Casimir inequalities for a spin-1 Heisenberg strip with three sites, one square and two pentagons per cell

Each cell n ∈ ℤ has spins aₙ, bₙ and cₙ of length 1 (ħ = 1), and

H = Σₙ [aₙ·bₙ + bₙ·cₙ + aₙ·bₙ₊₁ + bₙ·cₙ₊₁ + cₙ·aₙ₊₁].

Bound the ground-state energy per cell, e, in exact rationals by adding angular momenta.

Bounds are rounded outwards (lower ones down, upper ones up), but a fraction's decimal after ≈ is rounded to the nearest. The gap and percentages come from the printed bounds, and the one after “at most” is rounded up.

Averaged over n, let x = ⟨aₙ·bₙ + bₙ·cₙ⟩/2, y = ⟨aₙ·bₙ₊₁ + bₙ·cₙ₊₁⟩/2 and z = ⟨cₙ·aₙ₊₁⟩, so that e = 2x + 2y + z. A block here is two groups of spins, with one coupling inside each and one between them. The pairs in a group of total length A add up to [A(A + 1) − Σs(s + 1)]/2, and groups of lengths A ≥ B have a scalar product in [−B(A + 1), AB]. A block's lowest level, averaged over its images under the lattice's symmetries, is a linear inequality on the means, and a linear program combines these.

Single bonds give x ≥ −2, y ≥ −2 and z ≥ −2, so e ≥ −4 − 4 − 2 = −10.

Blocks of three spins:
- b₁·(a₁ + c₁) ≥ −1×(2 + 1), so x ≥ −3/2 (the last optimum had −2).
- c₁·(b₁ + a₂) ≥ −1×(2 + 1), so x + z ≥ −3 (was −4).
- b₂·(a₁ + c₃) ≥ −1×(2 + 1), so y ≥ −3/2 (was −2).
Then e = x + (x + z) + 2y ≥ −3/2 − 3 − 3 = −15/2 = −7.5. An optimal point is x = −3/2, y = −3/2, z = −3/2.

Blocks of four spins:
- b₁·(a₁ + c₁ + c₂) ≥ −1×(3 + 1), so 2x + y ≥ −4 (was −9/2).
- b₂·(a₁ + a₂ + c₃) ≥ −1×(3 + 1), so x + 2y ≥ −4 (was −9/2).
- c₂·(b₁ + b₂ + a₃) ≥ −1×(3 + 1), so x + y + z ≥ −4 (was −9/2).
Then e = (1/3)(2x + y) + (1/3)(x + 2y) + (x + y + z) ≥ −4/3 − 4/3 − 4 = −20/3 ≈ −6.6667. An optimal point is x = −4/3, y = −4/3, z = −4/3.

Blocks of five spins:
- b₂·(a₁ + a₂ + c₂ + c₃) ≥ −1×(4 + 1), so x + y ≥ −5/2 (was −8/3).
Then e = (x + y) + (x + y + z) ≥ −5/2 − 4 = −13/2 = −6.5. An optimal point is x = −1, y = −3/2, z = −3/2. Such blocks of six gain nothing in x, y and z alone.

Bring in the uncoupled p = ⟨bₙ·aₙ₊₁ + cₙ·bₙ₊₁⟩/2, q = ⟨bₙ·bₙ₊₁⟩ and r = ⟨bₙ·aₙ₊₂ + cₙ·bₙ₊₂⟩/2, which must cancel in the end:
- With b₁ + b₂ + a₃ of length 0, 1, 2 or 3, 3 c₂·(b₁ + b₂ + a₃) + b₁·b₂ + b₁·a₃ + b₂·a₃ is at least 0 − 3 = −3, −6 − 2 = −8, −9 + 0 = −9 or −12 + 3 = −9, so 3x + 3y + 3z + p + q + r ≥ −9.
- With b₁ + c₁ of length 0, 1 or 2, −b₂·(b₁ + c₁) + b₁·c₁ is at least 0 − 2 = −2, −1 − 1 = −2 or −2 + 1 = −1, so x − p − q ≥ −2.
- b₁·a₃ ≤ 1×1, so r ≤ 1.
Then e = (1/3)(x + y) + (1/3)(x + 2y) + (1/3)(3x + 3y + 3z + p + q + r) + (1/3)(x − p − q) − (1/3)r ≥ −5/6 − 4/3 − 3 − 2/3 − 1/3 = −37/6 ≈ −6.1667. An optimal point is x = −1, y = −3/2, z = −7/6, p = 1/3, q = 2/3, r = 1.

All two-group blocks of up to six among nine consecutive spins (ordered a₁, b₁, c₁, a₂, …), with 16 unknowns, give e ≥ −5.8828 from 16 inequalities, a separate certificate that is not printed. The uncoupled p, q and r were picked with hindsight, by trying subsets of the means in this program's certificate.

From above, take products of blocks in which two groups at full length are coupled to their least total spin. The projection theorem gives the moments, and a bond between blocks has their product. Periods of 1, 2 and 3 cells were searched.
- Single spins, repeated every cell: point a₁, c₁ up and b₁ down. Then x = −1, y = −1 and z = 1, so e ≤ −3.
- Pairs: nothing lower was found.
- Up to five spins, repeated every two cells: couple a₁ + c₂ (spin 2) with b₁ + b₂ (spin 2) to a singlet, so that, for example, ⟨a₁·b₁⟩ = −3/2; couple c₁ with a₂ to a singlet, so that ⟨c₁·a₂⟩ = −2. Then x = (−2×3/2 + 2×0)/4 = −3/4, y = (−2×3/2 + 2×0)/4 = −3/4 and z = (−2 + 0)/2 = −1, so e ≤ −4.

Numerically, weighted clusters of 8 spins certify e ≥ −5.931 (0.2 s for the best cluster tried), and a matrix-product state of bond dimension 32 certifies e ≤ −5.254 (2 s). The gap between the rational bounds −5.8828 (from all two-group blocks) and −4 is 1.88, about 36% of |e| ≈ 5.254. By the numerical bounds, the rational lower bound's own error is at most 34% of that gap.

The matrix-product state has x = −0.863, y = −1.169, z = −1.189, p = 0.258, q = 0.473 and r = 0.759 (uncertified). Its excess over −37/6, which includes its own error, is the sum of each inequality's slack times its multiplier:

inequality | slack | multiplier | product
x + y ≥ −5/2 | 0.468 | 1/3 | 0.156
x + 2y ≥ −4 | 0.799 | 1/3 | 0.266
3x + 3y + 3z + p + q + r ≥ −9 | 0.827 | 1/3 | 0.276
x − p − q ≥ −2 | 0.406 | 1/3 | 0.135
r ≤ 1 | 0.241 | 1/3 | 0.080

These products, from the rounded means, add up to 0.913.

With coupling J on the z bonds, e = 2x + 2y + Jz. Leaving out the uncoupled pairs, the inequalities above give:

J | optimal x, y, z | e ≥
0 to 2 | −1, −3/2, −3/2 | −5 − (3/2)J
2 to 4 | −1, −1, −2 | −4 − 2J